A particle in a polyiamond of 20 triangles

·· ·· ·· ▲A ▼B ▲C ▼D ··
·· ·· ▲E ▼F ▲G ▼H ▲I ▼J
▼K ▲L ▼M ▲N ▼O ▲P ▼Q ··
·· ·· ·· ▼R ▲S ▼T ·· ··

These equilateral triangles of side 1 are joined along their common edges. Bound the lowest eigenvalue λ₁ of the continuum −∇² with hard walls. Where is the particle?

Bounds are rounded outwards (lower ones down, upper ones up), and the tabulated levels μ are rounded down. Gaps come from the printed bounds.

The area is 5√3, so Faber–Krahn gives λ₁ ≥ 2.097. Along the three lattice directions, chord lengths ℓ are at most (4, 4, 3) in N and O; (4, 3, 3) in G, H, M, P and Q; (3, 3, 3) in E, F and I. Each chord costs at least π²/ℓ², |∇ψ|² is 2/3 of the three squared derivatives' sum, and no triangle, listed or not, has a smaller Σ1/ℓ² than the first, so λ₁ ≥ (2π²/3)(1/16 + 1/16 + 1/9) ≥ 1.553.

Crouzeix–Raviart functions are linear on each triangle and match only at edge midpoints. Their lowest level μ obeys μu = 16u − 4s, where s sums u over the other edges of an edge's two triangles. By Collatz–Wielandt, the largest s/u for any positive u on the 23 inner edges bounds μ from below:

edge | u | s | s/u ≤
AB | 23 | 45 + 34 = 79 | 3.435
AF | 45 | 23 + 49 + 82 = 154 | 3.423
BC | 34 | 23 + 29 + 65 = 117 | 3.442
CD | 29 | 34 + 65 = 99 | 3.414
CH | 65 | 34 + 29 + 91 + 68 = 222 | 3.416
EF | 49 | 45 + 41 + 82 = 168 | 3.429
EM | 41 | 49 + 32 + 59 = 140 | 3.415
FG | 82 | 45 + 49 + 91 + 97 = 282 | 3.440
GH | 91 | 65 + 82 + 97 + 68 = 312 | 3.429
GO | 97 | 82 + 91 + 82 + 79 = 334 | 3.444
HI | 68 | 65 + 91 + 33 + 44 = 233 | 3.427
IJ | 33 | 68 + 44 = 112 | 3.394
IQ | 44 | 68 + 33 + 49 = 150 | 3.410
KL | 10 | 32 | 3.200
LM | 32 | 41 + 10 + 59 = 110 | 3.438
MN | 59 | 41 + 32 + 82 + 47 = 202 | 3.424
NO | 82 | 97 + 59 + 47 + 79 = 282 | 3.440
NR | 47 | 59 + 82 + 20 = 161 | 3.426
OP | 79 | 97 + 82 + 49 + 43 = 271 | 3.431
PQ | 49 | 44 + 79 + 43 = 166 | 3.388
PT | 43 | 79 + 49 + 19 = 147 | 3.419
RS | 20 | 47 + 19 = 66 | 3.300
ST | 19 | 43 + 20 = 63 | 3.316

So μ ≥ 16 − 4×334/97 = 216/97, from GO. Liu's bound 1/λ₁ ≤ 1/μ + (0.1893h)² allows for what such functions miss on triangles of side h. With h = 1 it gives λ₁ ≥ 2.062. From above, take a continuous piecewise linear ψ with these values on the lattice with h = 1/2, where dots lie on the wall:

                 ·   ·   ·   ·   ·
               ·   6   6   3   ·
             ·   9  13  10   ·   ·   ·
           ·  10  17  17  11   4   ·
 ·   ·   ·   8  16  20  17   8   ·
   ·   1   4  11  17  17  10   ·
     ·   ·   ·   9  12   9   ·
               ·   5   5   ·
                 ·   ·   ·

With Σψ² = 3491 and Σψψ′ = 8803 over neighbouring pairs, λ₁ ≤ 32(10473 − 8803)/(10473 + 8803) ≤ 2.773. On finer meshes, the same two methods give:

h | edges | μ | lower | upper | gap/upper | time
1/2 | 106 | 2.4748 | 2.421 | 2.766 | 12% | 10 ms
1/4 | 452 | 2.5419 | 2.527 | 2.640 | 4.3% | 20 ms
1/8 | 1864 | 2.566 | 2.562 | 2.601 | 1.5% | 60 ms
1/16 | 7568 | 2.575 | 2.574 | 2.589 | 0.58% | 0.5 s (also bounding λ₂ to λ₅)

Given λ₂ ≥ 5.74 from the last mesh, Lehmann–Goerisch with 1593 quartic functions narrows this to 2.581426 ≤ λ₁ ≤ 2.581475.

From the largest down, the probabilities in the best trial state, and in brackets those of the Crouzeix–Raviart eigenvector at h = 1 (both uncertified), are G 18.7% (17.8%), O 17.8% (16.2%), H 10.6% (12.3%), N 8.9% (8.9%), F 8.8% (8.2%), P 8.3% (7.4%), I 4.4% (5.4%), M 4.1% (4.4%), C 3.2% (4.4%), Q 3.2% (3.0%), E 3.1% (2.9%), A 2.1% (1.9%) and the other eight together 6.8% (7.2%).